Particular solutions in a notched heptagon

The vertices are A(1, 0), B(2, 3), C(5, 1), D(3, 5), E(1, 5), F(0, 3) and G(0, 1), anticlockwise. Enclose the lowest eigenvalues of the continuum −∇² with hard walls.

Bounds are rounded outwards (lower ones down, upper ones up), and the relative error ε is rounded up.

In polar coordinates about a corner, with θ = 0 on the next side and continuous across the polygon, write [ν] = J_ν(1.67r) sin νθ. If ν is a multiple of 180°/angle, this vanishes on both adjacent sides. The sum u of the terms below solves −∇²u = 1.67²u exactly, and is fitted to be small on the walls. Every fit starts from an accurate finite-element estimate of the level.

corner | angle | terms | r, θ at (1.8, 4) | value there
A | 63.43° | −3.8[2.838] | 4.079, 7.1° | 0.22735
B | 285.26° | 1.4[0.631] + 0.37[1.262] + 1.46[1.893] − 1.37[2.524] + 1.53[3.155] + 1.85[3.786] | 1.020, 135.0° | 0.64082
C | 29.74° | −2.84[6.051] | 4.386, 20.3° | −0.83591
D | 116.57° | 0.81[1.544] + 1.54[3.088] | 1.562, 39.8° | 0.65314
E | 116.57° | 1.06[1.544] − 1.04[3.088] | 1.281, 65.2° | 0.57194
F | 153.43° | 1.49[1.173] + 2.05[2.346] + 0.51[3.519] | 2.059, 119.1° | −0.57918
G | 135° | −1.63[4/3] + 0.89[8/3] | 3.499, 104.0° | 0.32324

side | u at its midpoint, corner by corner | proved bound on its size along the side
AB | 0.277 − 0.275 − 0.446 + 1.221 − 0.784 = −0.007 | 0.057
BC | 0.945 − 0.512 − 0.314 − 0.608 + 0.509 = 0.020 | 0.044
CD | −0.842 + 0.893 − 0.132 + 0.013 + 0.060 = −0.008 | 0.046
DE | 0.307 + 0.572 − 0.783 − 0.310 + 0.255 = 0.041 | 0.053
EF | 0.558 − 1.119 + 0.615 − 0.013 = 0.041 | 0.082
FG | −1.301 + 1.273 + 0.581 − 0.309 − 0.197 = 0.047 | 0.052
GA | 0.028 − 0.888 + 0.216 + 0.195 + 0.454 = 0.005 | 0.052

On the disc of radius 1 about (1.8, 4), the angular mean of u is 1.0014 J₀(1.67r), whose square integrates to 1.0014²π×1²(J₀² + J₁²), with J₀ = 0.4153 and J₁ = 0.5758 at the rim. So ‖u‖ ≥ 1.26. Then ε = (wall maximum)√area/‖u‖ ≤ 0.082√12/1.26 ≤ 0.23, and Moler–Payne puts a level between 1.67²/(1 ± ε), in [2.26, 3.63]. It is λ₁, since finite elements prove λ₂ ≥ 4.29. Longer sums, with the wavenumber refitted, give:

terms | relative error ε | lower | upper | time
24 | 0.086 | 2.62 | 3.12 | 0.4 s
32 | 0.0056 | 2.840 | 2.873 | 0.5 s
40 | 0.00056 | 2.8549 | 2.8582 | 0.6 s
48 | 0.00019 | 2.8560 | 2.8572 | 0.8 s

With one corner left out and all 40 terms placed at the others, ε is useless without B (ν = 0.631), 0.037 without F (ν = 1.173), 0.031 without D (ν = 1.544), 0.023 without E (ν = 1.544), 0.0068 without G (ν = 4/3), 0.00051 without C (ν = 6.051) and 0.00031 without A (ν = 2.838).

Higher levels are enclosed in the same way, and numbered by finite-element bounds on their neighbours.

level | the one before ≤ | the next ≥ | ε, 48 terms | enclosure
2 | 2.86 | 5.83 | 0.00028 | 4.3267 to 4.3292
3 | 4.33 | 7.29 | 0.00034 | 5.9008 to 5.9049
4 | 5.91 | 8.99 | 0.0019 | 7.388 to 7.418